One qubit and two modes with tilted and anisotropic coupling

With Pauli matrices X, Y, Z and untruncated oscillators a and b, in units of a's quantum,
H = 0.25Z + a†a + 0.5b†b + (0.6X + 0.3Z)(a + a†) + [(0.4X − 0.2iY)b† + h.c.].
Bound the ground energy E from below, by sums of squares and by constraints on the ground state's moments.

Bounds are rounded outwards (lower ones down, upper ones up). Gaps and percentages come from the printed numbers, unless stated otherwise.

H is real. A Ritz state with up to 12 quanta gives E ≤ −0.81957521, which is S ≈ 0.570 below the uncoupled level at −0.250. Dropping the squares A†A with A = 0.6X + 0.3Z + a and 0.5A†A with A = 0.8X − 0.4iY + b leaves −0.85 − 0.07Z, so E ≥ −0.9200, a gap of 0.18 S.

Any other squares A†A may be dropped too, if what remains acts on the qubit alone. Letting A combine a, a†, b, b† and qubit operators of the same symmetry gives −0.8693, closing 50% of that gap. Further terms in A, the best pair first, with the runners-up in brackets:
Zb and Zb†: −0.8364, 83% closed (in their place, the pair with Xa would reach about −0.8380 and that with Xb −0.8381).
iYa and iYa†: −0.8275, 92% closed (in their place, the pair with iYb would reach about −0.8277 and that with Xa −0.8280).
Za and Za†: −0.8236, 96% closed (in their place, the pair with Xa would reach about −0.8237 and that with Xb −0.8245).
Xb and Xb†: −0.8210, 99% closed (in their place, the pair with iYb would reach about −0.8211 and that with Xa −0.8230).

Pruned and rounded, such a certificate is H = R + Σ Qᵢⱼvᵢ†vⱼ, with Q positive semidefinite and given by its lower triangle:
v = (X, iY, Z, a, iYa, iYa†, Zb, Zb†),
Q = [0.139; −0.125, 0.321; −0.18, 0, 0.361; 0, 0, 0, 0.001; −0.271, −0.064, 0.592, 0, 0.985; −0.029, 0.064, 0.008, 0, 0, 0.014; −0.178, 0.395, 0.048, 0, 0, 0.08, 0.493; 0.022, 0.005, −0.048, 0, −0.08, 0, 0, 0.007].
Expanding reproduces H's terms with oscillators, here up to adjoints:
Xa: 0.592 + 0.008 = 0.6
Za: 0.271 + 0.029 = 0.3
Xb: 0.395 + 0.005 = 0.4
iYb: 0.178 + 0.022 = 0.2
a†a: 0.001 + 0.985 + 0.014 = 1
b†b: 0.493 + 0.007 = 0.5
a: −0.064 + 0.064 = 0
b: 0.048 − 0.048 = 0
Xab: −0.08 + 0.08 = 0
What remains is R = −0.842, so E ≥ −0.842. This short version closes 78% of the first gap.

Allowing every A that is linear in the oscillators is the same as minimizing ⟨H⟩ over moments of degree 2 with all ⟨A†A⟩ ≥ 0, and gives −0.8210. An eigenstate also has ⟨[H, O]⟩ = 0, which that optimum violates. Of the most violated cases, these four gain most, with shares from unrounded bounds:
[H, Xb] = −0.4 − 0.2Z − 0.5Xb + 0.5iYb + 0.6i(Yab + Ya†b) + 0.4(Zb² − Zb†b) has the mean 0.011. Imposed alone, it closes 6.0% of what is left.
[H, Xa] = −0.6 + 0.3iY − Xa + 0.5iYa + 0.6i(Ya² + Ya†a) + 0.4(Zab − Zb†a) has the mean 0.0096. Imposed alone, it closes 4.0% of what is left.
[H, Zb] = 0.2X − 0.4iY − 0.5Zb − 1.2i(Yab + Ya†b) − 0.4(Xb² − Xb†b) − 0.8i(Yb² + Yb†b) has the mean −0.012. Imposed alone, it closes 2.8% of what is left.
[H, Za] = −0.3 − 0.6iY − Za − 1.2i(Ya² + Ya†a) − 0.4(Xab − Xb†a) − 0.8i(Yab + Yb†a) has the mean −0.0088. Imposed alone, it closes 1.6% of what is left.
A ground state has ⟨O†[H, O]⟩ ≥ 0 as well, since O cannot lower its energy. The cases that limit the fourth moments are
O = a²: ⟨1.2Xa†²a + 0.6Za†²a + 2a†²a²⟩ ≤ 0.
O = ab: ⟨0.4Xa†b†a − 0.2iYa†b†a + 0.6Xa†b†b + 0.3Za†b†b + 1.5a†b†ab⟩ ≤ 0.
O = b²: ⟨0.8Xb†²b − 0.4iYb†²b + b†²b²⟩ ≤ 0.

In the table O runs over the products whose commutator fits the degree, and ⟨Oᵢ†[H, Oⱼ]⟩ is a positive matrix.
constraints | moments | lower bound | gap/S | time
degree 2: squares | 32 | −0.8210 | 0.0025 | 9 ms
and [H, O] | 32 | −0.82049 | 0.0016 | 10 ms
and O†[H, O] | 32 | −0.82049 | 0.0016 | 10 ms
degree 4: squares alone | 145 | −0.8210 | 0.0025 | 60 ms
and O†[H, O] for O = a², ab, b² | 145 | −0.81970 | 2.2e-4 | 60 ms
and [H, O] | 145 | −0.819595 | 3.5e-5 | 70 ms
and O†[H, O] | 145 | −0.81957546 | 4.4e-7 | 0.1 s
Squares of degree 4 alone gain nothing, as their quartic terms cannot cancel. The solver's residuals are bounded with the ground state's ‖aᵏψ‖ ≤ 0.9ᵏ and ‖bᵏψ‖ ≤ 1.2ᵏ, which follow from taking those powers for O. Maximizing ⟨H⟩ under the last row's constraints gives E ≤ −0.8126 with no trial state.

With ⟨H⟩ held below the Ritz bound, the sixth row encloses these moments of the equal mixture of ground states:
moment | first row's optimum (uncertified) | proved
⟨Z⟩ | −0.338 | [−0.389, −0.381]
⟨Xa⟩ | −0.605 | [−0.6048, −0.6042]
⟨Za⟩ | −0.277 | [−0.2824, −0.2814]
⟨Xb⟩ | −0.678 | [−0.664, −0.662]
⟨iYb⟩ | −0.069 | [−0.037, −0.031]
⟨a²⟩ | 0.446 | [0.4470, 0.4476]
⟨a†a⟩ | 0.443 | [0.4451, 0.4461]
⟨b†b⟩ | 0.563 | [0.538, 0.541]